A strict-correlation bound on the ground state of four electrons hopping on 10 sites of a body-centred cubic lattice

A finite lattice model has four spin-polarized electrons, at most one per site. With coordinates in units of 1/√3, the sites are A (2,1,0), B (1,0,1), C (1,2,1), D (3,2,1), E (0,1,2), F (2,1,2), G (0,3,2), H (4,3,2), J (1,2,3), K (3,2,3). The Coulomb pair energy 60/r is rounded to w = 60, 52, 37, 31, 30, 26, 24, 23 at squared distances r² = 1, 4/3, 8/3, 11/3, 4, 16/3, 19/3, 20/3. An attraction −w to J (−90 on the site itself) gives the rounded site energies v = A −31, B −37, C −52, D −37, E −60, F −60, G −60, H −31, J −90, K −52. With n_i counting the particles on site i, the Hamiltonian is Ĥ = T + Σ v_i n_i + W, where W is the total repulsion and T hops with amplitude −t = −15 along the bonds AB, AC, AD, BE, BF, CE, CF, CG, DF, DH, EJ, FJ, FK, GJ, HK. E₀ is its lowest eigenvalue.

Bounds are rounded outwards (lower ones down, upper ones up). Gaps come from the printed numbers.

The pair energies are
   B  C  D  E  F  G  H  J  K
A 60 60 60 37 52 30 30 31 31
B    52 37 60 60 31 24 37 30
C       52 60 60 60 31 52 37
D          31 60 31 60 37 52
E             52 52 23 60 31
F                37 37 60 60
G                   26 60 31
H                      31 60
J                         52

Upper bounds. Without hopping, the best configuration (list of occupied sites) is BGHJ, with repulsion 31 + 24 + 37 + 26 + 60 + 31 = 209 and site energy −218, so E₀ ≤ −9. A trial vector from diagonalizing 210 states gives E₀ ≤ −68.83, with ⟨n⟩ = A 0.43, B 0.38, C 0.16, D 0.15, E 0.31, F 0.13, G 0.82, H 0.54, J 0.72, K 0.35 (rounding makes them total 3.99). Gaps are relative to the 59.83 that hopping gains.

Lower bounds. For any potential u, Ĥ = (T + Σ (v_i + u_i) n_i) + (W − Σ u_i n_i). The first part describes free fermions, and is at least the sum of its lowest filled levels, which are rounded down here. The second is classical, and is at least its minimum over the 210 configurations.
1. Take u = 0. The filled levels sum to −111.72 − 81.20 − 70.63 − 63.47 = −327.02. The classical minimum is 198, at AEGH. So E₀ ≥ −129.02 (gap 101%).
2. Take u = −v, which leaves bare hopping. The filled levels sum to −48.96 − 25.28 − 16.23 − 8.74 = −99.21. The classical minimum is 209 − 218 = −9, at BGHJ. So E₀ ≥ −108.21 (gap 66%).
3. Take the mean field of the trial occupations, Σ_{j≠i} w_ij ⟨n_j⟩, rounded and shifted: u = (21, 29, 83, 55, 56, 81, 15, 0, 39, 38). The filled levels sum to −70.18 − 45.62 − 37.82 − 32.93 = −186.55. The classical minimum is 263 − 232 = 31, at CDEK. So E₀ ≥ −155.55 (gap 145%).
4. Maximize over u, which is Kohn–Sham theory with the strictly correlated functional, and round: u = (9, 9, 42, 25, 27, 51, 23, 0, 50, 27). The filled levels sum to −73.32 − 52.65 − 45.77 − 36.22 = −207.96. The classical minimum is 212 − 86 = 126, at AEGK (tied with AEHJ, AGHJ, AGJK, BCHJ, BDGJ, DEGK and EFGH). So E₀ ≥ −81.96 (gap 22%).

Before u is rounded, mixtures of the free ground states and of the classical minima share one density, A 0.43, B 0.40, C 0.20, D 0.20, E 0.48, F 0.16, G 0.72, H 0.47, J 0.60, K 0.34 (uncertified). The determinant of the filled levels is itself a trial state, with energy at most −63.8. The gap of 13.13 has two sources: the trial vector lies 3.57 above step 4's sum of levels and 9.56 above its classical minimum. Eight of the vector's likeliest configurations are
configuration | repulsion W | Σu | W − Σu above its minimum | probability
BGHJ | 31 + 24 + 37 + 26 + 60 + 31 = 209 | 82 | 1 | 0.129
AGHJ | 30 + 30 + 31 + 26 + 60 + 31 = 208 | 82 | 0 | 0.107
AGJK | 30 + 31 + 31 + 60 + 31 + 52 = 235 | 109 | 0 | 0.068
BGJK | 31 + 37 + 30 + 60 + 31 + 52 = 241 | 109 | 6 | 0.061
AEGK | 37 + 30 + 31 + 52 + 31 + 31 = 212 | 86 | 0 | 0.052
AEGH | 37 + 30 + 30 + 52 + 23 + 26 = 198 | 59 | 13 | 0.048
BCHJ | 52 + 24 + 37 + 31 + 52 + 31 = 227 | 101 | 0 | 0.029
BDGJ | 37 + 31 + 37 + 31 + 37 + 60 = 233 | 107 | 0 | 0.027

Changing the hopping, with u optimized anew and each gap relative to that hopping's gain:
t | E₀ ≥, with u = 0 | E₀ ≥, best u | E₀ ≤ | gap
1 | −72.7 | −9.831 | −9.533 | 56%
3 | −76.7 | −15.55 | −13.35 | 51%
10 | −103.9 | −51.77 | −41.95 | 30%
15 | −129.1 | −81.96 | −68.83 | 22%
30 | −216.2 | −176.35 | −159.13 | 11%
100 | −668.4 | −632.29 | −612.22 | 3.3%